Critical couplings of the finite-range well r⁶ in four dimensions, from Birman–Schwinger traces

In the continuum in four dimensions, H = −∇² − g v(r) (ħ = 1, mass ½), with v(r) = r⁶ for r < 1 and v = 0 beyond. Bound states with ℓ = 0 appear at couplings g₁ < g₂ < …. Bound the first two from the sums Tₙ = Σⱼ gⱼ⁻ⁿ, then repeat for ℓ = 1 and for ℓ = 2.

Bounds are rounded outwards (lower ones down, upper ones up). Percentages come from the printed numbers.

At zero energy the radial function is f, with f″ + 3f′/r = −g v f and f(0) = 1. It joins 1/r² at r = 1 when the Jost function D(g) = f(1) + f′(1)/2 vanishes. In f = Σ(−g)ⁿfₙ, with f₀ = 1, the step from v fₙ to fₙ₊₁ turns r^p into r^(p+2)/((p + 2)(p + 4)). With D = Σ(−g)ⁿdₙ, so that dₙ₊₁ = ∫₀¹ r v fₙ dr/2:

v f₀ = r⁶
f₁ = r⁸/80
d₁ = 1/16 = 0.0625
v f₁ = r¹⁴/80
f₂ = r¹⁶/23040
d₂ = 1/2560 = 0.000390625
v f₂ = r²²/23040
f₃ = r²⁴/14376960
d₃ = 1/1105920 ≈ 9.042245×10⁻⁷
d₄ = 1/920125440

Decimals are shown rounded, and later steps use unrounded values. D is the determinant Π(1 − g/gⱼ) of a positive kernel, so T₁ = d₁, T₂ = d₁T₁ − 2d₂, and so on by Newton's identities:

T₂ = 1/256 − 1/1280 = 1/320 = 0.003125
T₃ = 1/5120 − 1/40960 + 1/368640 = 1/5760 ≈ 0.0001736111
T₄ = 1/92160 − 1/819200 + 1/17694720 − 1/230031360 = 29/2995200 ≈ 9.682158×10⁻⁶

Positivity means Tₙ^(−1/n) < g₁ < Tₙ₋₁/Tₙ. By Bonferroni's inequalities, the first zero of D cut off at order n is a lower bound for odd n and an upper one for even n. A validated node count gives 17.9270357 < g₁ < 17.9270358, and brackets give each printed bound's relative error, from the middle of that interval.

n | Tₙ^(−1/n) | Tₙ₋₁/Tₙ | zero at order n
1 | 16.0 (11%) | none | 16.0 (11%)
2 | 17.888 (0.22%) | 20.0 (12%) | 18.04 (0.63%)
3 | 17.9256 (0.0080%) | 18.000 (0.41%) | 17.9247 (0.013%)
4 | 17.926972 (0.00036%) | 17.9311 (0.023%) | 17.927066 (0.00017%)

Four traces also define a 2×2 Ritz problem, (T₁ − gT₂)(T₃ − gT₄) = (T₂ − gT₃)², or g² − 540g + 9360 = 0. Its roots G₁ ≈ 17.92858 and G₂ ≈ 522.07 give g₁ ≤ 17.9286, 2.6 times closer than T₃/T₄, and g₂ ≤ 523. Taking G₂⁻⁴ ≈ 1.346×10⁻¹¹ out of T₄ raises that trace's bound from 17.926972 to g₁ ≥ 17.926978, which removes 9.4% of its error. Taking G₁⁻² ≈ 0.00311106 out of T₂ gives g₂ ≥ 267, which is 9.1% below the node count's g₂ ≈ 293.65.

For ℓ = 1, the divisor is (p + 2)(p + 6) and D = f(1) + f′(1)/4:
v f₀ = r⁶
f₁ = r⁸/96
d₁ = 1/32 = 0.03125
v f₁ = r¹⁴/96
f₂ = r¹⁶/30720
d₂ = 1/6144 ≈ 0.0001627604
v f₂ = r²²/30720
f₃ = r²⁴/20643840
d₃ = 1/2949120 ≈ 3.390842×10⁻⁷
d₄ = 1/2642411520
T₂ = 1/1024 − 1/3072 = 1/1536 ≈ 0.0006510417
T₃ = 1/49152 − 1/196608 + 1/983040 = 1/61440 ≈ 0.00001627604
T₄ = 1/1966080 − 1/9437184 + 1/94371840 − 1/660602880 = 17/41287680 ≈ 4.117451×10⁻⁷
Then g² − 720g + 26880 = 0, so 39.4769 ≤ g₁ ≤ 39.501 and, from T₂, 314 ≤ g₂ ≤ 681.

For ℓ = 2, the divisor is (p + 2)(p + 8) and D = f(1) + f′(1)/6:
v f₀ = r⁶
f₁ = r⁸/112
d₁ = 1/48 ≈ 0.02083333
v f₁ = r¹⁴/112
f₂ = r¹⁶/39424
d₂ = 1/10752 ≈ 0.00009300595
v f₂ = r²²/39424
f₃ = r²⁴/28385280
d₃ = 1/5677056 ≈ 1.761476×10⁻⁷
d₄ = 1/5449973760
T₂ = 1/2304 − 1/5376 = 1/4032 ≈ 0.0002480159
T₃ = 1/193536 − 1/516096 + 1/1892352 = 1/266112 ≈ 3.757816×10⁻⁶
T₄ = 1/12773376 − 1/43352064 + 1/272498688 − 1/1362493440 = 13/223534080 ≈ 5.815668×10⁻⁸
Then g² − 924g + 55440 = 0, so 64.3952 ≤ g₁ ≤ 64.503 and, from T₂, 361 ≤ g₂ ≤ 860.

In these two cases node counts give g₁ ≈ 39.4784 and 64.4038, and g₂ ≈ 355.31 and 419.93, so g₂/g₁ goes from 16.4 to 9.00 and 6.52. Bargmann's 1/T₁ now falls short of g₁ by 19% and 25%, and T₂^(−1/2) by 0.73% and 1.4%. Since 64.503 < 267, the first ℓ = 2 level binds before the second ℓ = 0 level.